Hydrogen in a spherical cavity with a screening cloud: Temple and Lehmann bounds

In atomic units, H = −½∇² − 1/r + 0.375 − 0.0078125r² acts in the 3D continuum region r < 4, with ψ = 0 at r = 4. The terms after the first two are the potential of a uniform cloud of charge −1 that fills the ball. Enclose E, the lowest level with ℓ = 3. Levels are counted within that sector.

Bounds, including intermediate ones, are rounded outwards (lower ones down, upper ones up). Gaps and percentages come from the printed numbers.

If E < ρ ≤ E₂, the second level, then (H − E)(H − ρ) ≥ 0. That gives Temple's E ≥ ⟨H⟩ − variance/(ρ − ⟨H⟩) whenever ⟨H⟩ < ρ. The terms 0.375 − 0.0078125r² are at least 0.25. Removing the wall at r = 4 lowers every level, to the Coulomb level n = 3 + 2 = 5, so E₂ ≥ −1²/(2·5²) + 0.25 = 0.2300. A share 0.096 of the kinetic energy holds −1/r above its level n = 4, −0.03125/0.096. The other 0.904 sees the empty cavity, whose second level exceeds 3.391, so E₂ ≥ 0.904·3.391 − 0.03125/0.096 + 0.25 ≥ 2.989. The tangent 1/r ≤ (27/32)/r² + 8/27 turns the empty cavity's Bessel order 7/2 into 13/4. That function's second positive zero exceeds 10.09, so E₂ ≥ 10.09²/32 − 8/27 + 0.25 ≥ 3.135. Rounding down, take ρ = 3.1.

Put r = 4x and write the radial function as r³ f(x). On 0 < x < 1,
  Hf = [−x f″ − 8f′ − (8 − 12x + 4x³)f]/(32x).
The measure is x⁸ dx, and f needs f(1) = 0. The first three basis functions are
  f₁ = 1 − x,  Hf₁ = 5/8 − (3/8)x − (1/8)x² + (1/8)x³
  f₂ = x − x²,  Hf₂ = −(1/4)/x + 5/16 + (5/8)x − (3/8)x² − (1/8)x³ + (1/8)x⁴
  f₃ = x² − x³,  Hf₃ = −9/16 + (11/16)x + (5/8)x² − (3/8)x³ − (1/8)x⁴ + (1/8)x⁵
i, j | ⟨fᵢ, fⱼ⟩ | ⟨fᵢ, Hfⱼ⟩ | ⟨Hfᵢ, Hfⱼ⟩
1, 1 | 1/495 | 349/102960 | 12599/1441440
1, 2 | 1/660 | 131/48048 | 394223/46126080
2, 2 | 1/858 | 3319/1441440 | 3476069/392071680
1, 3 | 1/858 | 269/120120 | 1098589/130690560
2, 3 | 1/1092 | 3779/1921920 | 112967/12446720
3, 3 | 1/1365 | 28307/16336320 | ≈0.00956231618

Alone, f₁ has ⟨H⟩ = 349/208 ≈ 1.678 and variance 1.511. Subtracting 1.511/1.422 ≈ 1.063 gives E ≥ 0.61.
The 2×2 secular equation 61152ε² − 353584ε + 385867 = 0 has roots 1.4600 and 4.3222 (rounded up), so E ≤ 1.4600. Lehmann's vector, which maximizes the Temple bound, is near
  f = 11f₁ − 9f₂ = 11 − 20x + 9x²,
  Hf = (9/4)/x + 65/16 − (39/4)x + 2x² + (5/2)x³ − (9/8)x⁴,
with ⟨H⟩ = 16381/11200 ≈ 1.46259 and variance 0.01042. Subtracting 0.01042/1.637 ≈ 0.00637 gives E ≥ 1.45622.
The 3×3 secular equation ε³ − 13.3912ε² + 45.7014ε − 41.2816 ≈ 0 has roots 1.4593, 3.2636 and 8.6685 (rounded up), so E ≤ 1.4593. Lehmann's vector is near
  f = 8f₁ − 10f₂ + 3f₃ = 8 − 18x + 13x² − 3x³,
  Hf = (5/2)/x + 3/16 − (115/16)x + (37/8)x² + (9/8)x³ − (13/8)x⁴ + (3/8)x⁵,
with ⟨H⟩ = 787851/539648 ≈ 1.45993 and variance 0.003829. Subtracting 0.003829/1.640 ≈ 0.00233 gives E ≥ 1.45760.

More polynomials close the gap, which is given relative to Δ = E₂ − E ≈ 1.79:
functions | Ritz upper | Temple with Ritz's vector | Lehmann lower | gap/Δ | seconds
1 | 1.7 | 0.6 | 0.6 | 0.61 | 0.002
2 | 1.4600 | 1.4431 | 1.4562 | 0.0021 | 0.003
3 | 1.4593 | 1.4548 | 1.4578 | 8.4e-4 | 0.003
4 | 1.458838 | 1.458718 | 1.458807 | 1.7e-5 | 0.004
6 | 1.458833348 | 1.458833241 | 1.458833314 | 1.9e-8 | 0.008

The lower bound that each floor gives, with three functions (the last is min Hψ/ψ for a polynomial with one node):
floor | ρ | Lehmann
free atom | 0.23 | no bound
shared kinetic energy | 2.989 | 1.45763
inverse-square tangent | 3.135 | 1.45787
local energy | 3.24 | 1.45811
At ρ = 3.1, raising the lower bound from 1.4578 to 1.458833314 closes 69% of the 3-function gap.

The sector's lowest level of H + g/r is concave in g, with slope ⟨1/r⟩. Local-energy bounds put it above 1.497297 at g = 0.1, above 1.420283 at g = −0.1 and below 1.458834 at g = 0. The two chords give 0.38463 ≤ ⟨1/r⟩ ≤ 0.38551.